Sturmian bounds for H₄³⁺ as a piece of the body-centred cubic lattice

Nuclei 1–4, each of charge 1, are fixed at (0,0,0), (0,0,2), (1,1,1) and (1,1,3), in units of 4/√3. An electron in ℝ³, at distances r₁, …, r₄ from them, has H = −½Δ − 1/r₁ − 1/r₂ − 1/r₃ − 1/r₄ in atomic units. We enclose its ground energy E.

Bounds are rounded outwards (lower ones down, upper ones up), and the ratios Mv/v up for E's lower bound and down for its upper one. Gaps and percentages of −E come from the printed bounds.

The point group C₂h makes the sites within {1,4} and {2,3} equivalent. The table gives the distances Rᵢⱼ, the potential of the other charges Zⱼ, and ⟨H⟩ (rounded up) in each nucleus's own 1s orbital. Distances, overlaps and matrices are shown rounded, but used unrounded.
site | to 1 | to 2 | to 3 | to 4 | Σ Zⱼ/Rᵢⱼ | 1s energy
1 | 0 | 4.62 | 4 | 7.66 | 0.597 | −1.09
2 | 4.62 | 0 | 4 | 4 | 0.717 | −1.21
Site 2 gives E ≤ −1.21, and merging all 4 units of charge gives E ≥ −8.

In the inner product of −½Δ + k²/2, k/rᵢ = Σₙ Pᵢₙ/n, where Pᵢₙ projects on the n² Sturmians of shell n about site i (hydrogen orbitals, all with exponent k). So H ≥ −k²/2 exactly when K = Σ ZᵢPᵢₙ/n is at most k (Birman–Schwinger). Past shell N, replacing 1/n by 1/(N+1) raises K and gives a lower bound on E, while replacing it by 0 gives an upper bound. As Σₙ Pᵢₙ = 1, either leaves a finite matrix.

For N = 1, K ≤ 2 + ½Σ ZᵢPᵢ₁, and that sum's nonzero eigenvalues are those of Mᵢⱼ = S(Rᵢⱼ)Zⱼ, with the overlap S(R) = (1+kR)e^(−kR). For a positive v, the top one lies between the least and greatest (Mv)ᵢ/vᵢ (Collatz–Wielandt). At k = 2.55, S(4) = 0.00042 and the rest are under 0.0005. With v = 1 the greatest ratio is 1.001. So K ≤ 2 + 1.001/2 ≤ 2.55, and E ≥ −3.25125.
For the upper bound, K ≥ Σ ZᵢPᵢ₁. At k = 1.11, S(4) = 0.064, S(4.62) = 0.036 and S(7.66) = 0.0019. Here are M, with its columns summed over equivalent sites, and a v:
M | 1,4 | 2,3 | v | Mv/v
1 | 1.002 | 0.101 | 1 | 1.202
2 | 0.101 | 1.064 | 2 | 1.114
So K reaches 1.114 ≥ 1.11, and E ≤ −0.61605.

More shells, with k tuned, give these bounds in interval arithmetic. Only functions invariant under C₂h are needed, as the ground state is positive.
N | functions | tail 4/(N+1) | lower | upper | gap/(−E) | time
1 | 2 | 2 | −3.13 | −0.63 | 193% | 30 ms
2 | 8 | 4/3 | −2.01 | −0.78 | 95% | 30 ms
3 | 20 | 1 | −1.57 | −0.99 | 45% | 20 ms
4 | 40 | 4/5 | −1.40 | −1.14 | 20% | 30 ms
6 | 112 | 4/7 | −1.324 | −1.260 | 4.9% | 50 ms
8 | 240 | 4/9 | −1.308 | −1.278 | 2.3% | 0.1 s
12 | 728 | 4/13 | −1.2994 | −1.2900 | 0.73% | 0.9 s
16 | 1632 | 4/17 | −1.2974 | −1.2929 | 0.35% | 5.0 s
17 | 1938 | 2/9 | −1.2971 | −1.2932 | 0.30% | 4.5 s
From N = 8 to 17 the gap falls like N^−2.7. The upper bound passes site 2's −1.21 by N = 6. An uncertified Ritz calculation in 208 Gaussians gives −1.2955.

A cut only misprices the weight beyond it. Here, uncertified, are the N = 17 trial state's weights ⟨Pᵢₙ⟩ in percent, the Gaussians' ⟨1/rᵢ⟩ = −∂E/∂Zᵢ, and the same derivative of the N = 2 lower bound.
site | n=1 | 2 | 3 | 4 | 5 | 6 | n>6 | ⟨1/rᵢ⟩ | at N=2
1 | 4.0 | 5.6 | 14.7 | 27.2 | 23.8 | 9.3 | 15.4 | 0.276 | 0.868
2 | 33.4 | 17.4 | 16.0 | 15.5 | 7.9 | 2.8 | 7.0 | 0.568 | 1.11
So ⟨−½Δ⟩ ≈ −1.296 + 2×0.276 + 2×0.568 ≈ 0.39. Cutting only some sites from 12 shells to 2 drops the lower bound from −1.300 to −1.672 for {1,4} (29% of −E) and −1.552 for {2,3} (19%).

Changing the charge of {2,3}, at N = 12:
charge | E
0.25 | [−0.764, −0.746]
0.5 | [−0.896, −0.880]
0.75 | [−1.0583, −1.0490]
1 | [−1.2994, −1.2900]
1.25 | [−1.625, −1.602]
1.5 | [−2.023, −1.975]
E is concave in it, with slope −2⟨1/r₂⟩. So the chords from 1 to 0.75 and 1.25 prove 0.46 ≤ ⟨1/r₂⟩ ≤ 0.670.